The fourth [3,1]D level of four electrons on a many-valley donor of charge 18, by projecting the repulsion

In an isotropic effective-mass model, four electrons with spin and valley labels are bound to a fixed charge Z = 18. In the continuum and in effective hartree, H = Σᵢ(pᵢ²/2 − 18/rᵢ) + Σᵢ<ⱼ 1/rᵢⱼ. The sector [3,1]D has an orbital function of Young symmetry [3,1] (three electrons can share an orbital, but not four), L = 2 and even parity, with multiplets at E₁ ≤ E₂ ≤ …. Enclose E₄.

Bounds and ranges are rounded outwards (lower ends down, upper ends up), with levels without repulsion and the blocks' levels rounded down. The shares kept and each step's gap come from the printed numbers.

Without repulsion the orbitals lie at −162/n², and [3,1]D begins with 1s³3d at −504; 1s³4d at −496.125; 1s³5d at −492.48; 1s³6d at −490.5; 1s³7d at −489.307. So E₄ ≥ −490.5. As Z → ∞ the fourth level becomes 1s³6d. The hydrogenic Slater integrals of 1s³6d, in units of Z, are F⁰ = 5/8 for 1s²; F⁰ = 0.02776, G² = 2.212×10⁻⁴ for 1s6d.

For a projector P on pair functions, Cauchy–Schwarz gives 1/r₁₂ ≥ P(P r₁₂ P)⁻¹P (Bazley). With a single function this replaces ⟨1/r₁₂⟩ by 1/⟨r₁₂⟩. At Z = 18 the six pairs of 1s³6d [3,1]D are:
pair | number | ⟨1/r₁₂⟩ | ⟨r₁₂⟩ | share kept
1s² [2]S | 3 | F⁰ = 11.25 | 0.1215 | 73%
1s6d [1,1]D | 2 | F⁰ − G²/5 = 0.4989 | 2.835 | 71%
1s6d [2]D | 1 | F⁰ + G²/5 = 0.5005 | 2.835 | 70%
Summed over pairs, that keeps 25.7 of a repulsion of 35.2.

Let P cover all pairs from 1s, 3d–6d, so that an electron outside this set feels no repulsion. Lower all omitted orbitals of each l to the first of them, written for instance ≥7d (Fox). This comparison Hamiltonian splits into blocks. The inner block, with all four in the set, has 724 states, starting at −474.037, −468.512, −465.940 and −464.503. The others have infinitely degenerate levels. Here are the lowest few, one for each symmetry of the core, which is named by its largest component:
1s³ [3]S + ≥7d: −461.315 − 162/49 ≥ −464.622
1s² [2]S + ≥2p, ≥2p: −315.772 − 162/4 − 162/4 ≥ −396.772
The first undercuts −464.503, so E₄ ≥ −464.622.

Next we add hydrogenic shells or compact orbitals r^(l+j) exp(−36r), j = 0, 1, …, whose one-electron levels are also replaced by lower bounds. Compact (1,1) means one s and one p in all. At each step E₄ lies above the lesser of the two block columns, and below full CI in the same orbitals, all verified in interval arithmetic. Gaps are relative to 34.388, the best CI energy's rise above −490.5, and times leave out the integrals and the other moves.
step | added | states | inner block's fourth level | lowest other block | CI | gap | seconds | other moves tried, and their gaps
1 | 1s, 3d–6d | 724 | −464.503 | [3]S + ≥7d at −464.622 | −454.526 | 29% | 0.6 | –
2 | compact (1,1) | 1117 | −458.821 | [3]S + ≥7d at −458.939 | −454.839 | 12% | 0.8 | 7d: 27%
3 | compact (2,2,1) | 3603 | −457.430 | [3]S + ≥7d at −457.548 | −455.193 | 6.8% | 1.4 | 7d: 9.4%
4 | 7d | 6156 | −457.448 | [3]S + ≥8d at −456.773 | −455.971 | 4.3% | 2.8 | compact (3,3,2,1): 5.3%
5 | compact (3,3,2,1) | 18504 | −457.042 | [3]S + ≥8d at −456.370 | −456.080 | 2.8% | 6.7 | 8d: 4.2%; 4f: 4.3%
6 | compact (5,4,3,2) | 50206 | −456.858 | [3]S + ≥8d at −456.190 | −456.112 | 2.2% | 21 | 8d: 2.7%; 4f: 2.8%
Step 4 moves the limiting block's ≥7d to ≥8d, worth 162(1/49 − 1/64) = 0.775, and the bound, now set by the inner block, gains 0.100. Thus −456.858 ≤ E₄ ≤ −456.112, from step 6.

These diagnostics are uncertified, and use unrounded values. The last CI state's repulsion of 33.4 comes mainly from the pair symmetries below. The fourth column is the share that the projection misses in each step's own CI state. The last is how far the fourth inner level, whichever state that then is, falls if this symmetry's repulsion is dropped.
symmetry | pairs | repulsion | missed at steps 1–6 | fall
[2]S | 3.00 | 32.1 | 27%, 6.7%, 3.3%, 3.3%, 2.4%, 1.9% | 32.3
[1,1]D | 2.00 | 0.799 | 32%, 32%, 29%, 6.5%, 5.0%, 3.6% | 0.873
[2]D | 1.00 | 0.401 | 32%, 32%, 30%, 6.6%, 5.1%, 3.6% | 0.441
In all 0.64 is missed, 93% of it in [2]S pairs, against a last gap of 0.746. Traces aside, the CI state (in brackets, the inner block's) has 3.000 (3.000) s and 1.000 (1.000) d electrons, and in unscreened orbitals it includes 46% (72%) 1s³6d, 44% (18%) 1s³7d, 7.7% (7.4%) 1s³5d and 1.7% (1.3%) 1s³4d.

The [3,1]D continuum starts at the lowest [3]S level of three electrons, which a separate calculation puts in [−453.06, −453.05]. So E₄ is bound by 3.05 to 3.81. Step 6's other eigenvalues put E₁ in [−466.301, −465.514], E₂ in [−460.803, −460.029] and E₃ in [−458.251, −457.491]. With the inner block's next level in place of its fourth, the best step gives only E₅ ≥ −456.190, which proves no gap above E₄.

Beyond first order, Δ = E₄ + (109/72)Z² − 1.95824Z lies in [−1.607, −0.860]. Projection and CI at other charges give:
Z = 6 (1s, 3d–8d + 14 compact): E₄ in [−43.930, −43.664], Δ in [−1.180, −0.913]
Z = 10 (1s, 3d–8d + 14 compact): E₄ in [−133.045, −132.723], Δ in [−1.239, −0.916]